Zero-point energy of ²⁴Mg¹⁴N from local energies

The ⁴Σ⁻ state of ²⁴Mg¹⁴N, not rotating and with electron spin ignored, is modelled in cm⁻¹ on the whole line by

H = −9.228 d²/dx² + V, V = 5620y² + 1000y³ + 300y⁴, y = 1 − e⁻ˣ < 1.

Here x = 2.2(r − 2.087) for a bond length r in Å, and the reduced mass 8.8413 u gives the kinetic coefficient K = 9.228. V was fitted to B3LYP/def2-TZVPP energies from 1.83 to 2.63 Å (rms error 4 cm⁻¹ about its unrounded minimum) and made to keep a single well outside that range; the rounded numbers define H.

Enclose the lowest eigenvalue E₀, and test the spectroscopic formulas for ²⁴Mg¹⁴N against it. All claims are about this model, not about experiment.

Bounds, including any figure marked "at least", are rounded outwards (lower ones down, upper ones up). Slacks and percentages come from the printed numbers.

Expanding, V = 5620(x² − 0.8221x³ + 0.3698x⁴ + …). Perturbation theory then gives levels Y₀₀ + ωₑ(v + ½) − ωₑxₑ(v + ½)², with ωₑ = 2√(9.228·5620) = 455.46179, ωₑxₑ = 6.57393 and Dunham's constant Y₀₀ = −0.08444.

A Morse curve D(y − η)² has levels (2v + 1)√(KD)(1 − η) − K(v + ½)². With D = 4816 and η = −0.0051, V minus that curve is about −0.1253 − 49.12y + 804y² + 1000y³ + 300y⁴, which is at least −0.85 (lowest at y = 0.029). So

E₀ ≥ √(9.228·4816)·1.0051 − 9.228/4 − 0.85 ≥ 208.7.

For A = d/dx + W(y), H = K A†A + U with U = V − KW² + K(1 − y)dW/dy, so E₀ ≥ min U. A linear W repeats the Morse comparison. A term wy² in W would cancel the 1000y³ at w ≈ 2.20, and keeps U bounded below for |w| < √(300/9.228) = 5.70. Take

W = −0.41107 + 24.65y + 2.185y²,
U ≈ 225.911 − 0.1315y − 10.89y² + 5.955y³ + 255.9y⁴.

U has minima 225.795 at y = −0.152 and 225.794 at y = 0.140, so E₀ ≥ 225.79. That removes 99% of the Morse bound's slack. It is still 0.22 under the best upper bound below, 226.005069. In an uncertified grid solution the discarded K⟨A†A⟩ accounts for 0.00061 cm⁻¹, and the rest is the mean of U above the bound.

From above, take φ = exp(−24.33x − 24.7e⁻ˣ). Integrating by parts, 49.4⟨yⁿ⁺¹⟩ = (0.74 − n)⟨yⁿ⟩ + n⟨yⁿ⁻¹⟩, so ⟨y⟩ = 0.01498, ⟨y²⟩ = 0.02016407, ⟨y³⟩ = 9.22×10⁻⁵ and ⟨y⁴⟩ = 0.001220. The kinetic energy is 9.228·24.33/2, and

E₀ ≤ ⟨H⟩ ≈ 112.2586 + 113.3221 + 0.0922 + 0.3661, at most 226.039.

The local energy Hφ/φ ≈ 226.67 − 59.26y − 9.911y² + 1000y³ + 300y⁴ has variance σ² = 47.397. Also V ≥ 4870(y + 0.015)² − 8, which puts E₁ above 616.7. Temple's inequality, E₀ ≥ ⟨H⟩ − σ²/(E₁ − ⟨H⟩), then lowers ⟨H⟩ by 47.397/(616.7 − 226.039) ≈ 0.1213, to E₀ ≥ 225.917.

Now multiply φ by a polynomial F(y). Any positive ψ gives Barta's bound E₀ ≥ min Hψ/ψ, which is the factorization with W = −ψ′/ψ; a linear program chooses F for it. Temple's bound uses the F of lowest energy (Ritz's). Each slack is the distance below 226.005069, relative to the anharmonic shift |E₀ − ωₑ/2| = 1.73.

degree ≤ | Barta | slack | Temple | slack | Ritz (upper) | time
0 | −3593.4 | 221000% | 225.917 | 5.1% | 226.039 | 300 ms
2 | −56.8 | 16300% | 225.930 | 4.3% | 226.037 | 500 ms
4 | 225.03 | 56% | 226.0039 | 0.068% | 226.00529 | 500 ms
6 | 225.88 | 7.2% | 226.005068 | 5.8×10⁻⁵% | 226.005070 | 700 ms
8 | 225.995 | 0.58% | 226.005068 | 5.8×10⁻⁵% | 226.005069 | 1.2 s

Barta's certificate for degree ≤ 6 is F = 1 + 0.04243y + 0.0468y² − 0.7y³ − 0.67y⁴ − 0.277y⁵ + 0.56y⁶. Its local energy dips to 225.886 at y = −0.329, 225.881 at y = −0.058 and 225.881 at y = 0.177, while φ has an rms width of 0.14 in y. Sturm's theorem shows that neither F nor (H − 225.88)(Fφ)/φ has a root with y ≤ 1.

Barta's bound passes Temple's for φ alone at degree 8. For ²⁴Mg¹⁴N the best enclosure is 226.005068 ≤ E₀ ≤ 226.005069 cm⁻¹. Hence ωₑ/2 = 227.73 is too high by at least 1.7, ωₑ/2 − ωₑxₑ/4 = 226.0874 is too high by at least 0.082 and ωₑ/2 − ωₑxₑ/4 + Y₀₀ = 226.00297 is too low by at least 0.0020.

Gaps and ratios use the printed bounds unless stated. Intermediate decimals and uncertified values are each rounded from full precision. The final lower bound is the table's at degree 6, and the worked certificates are lower rungs.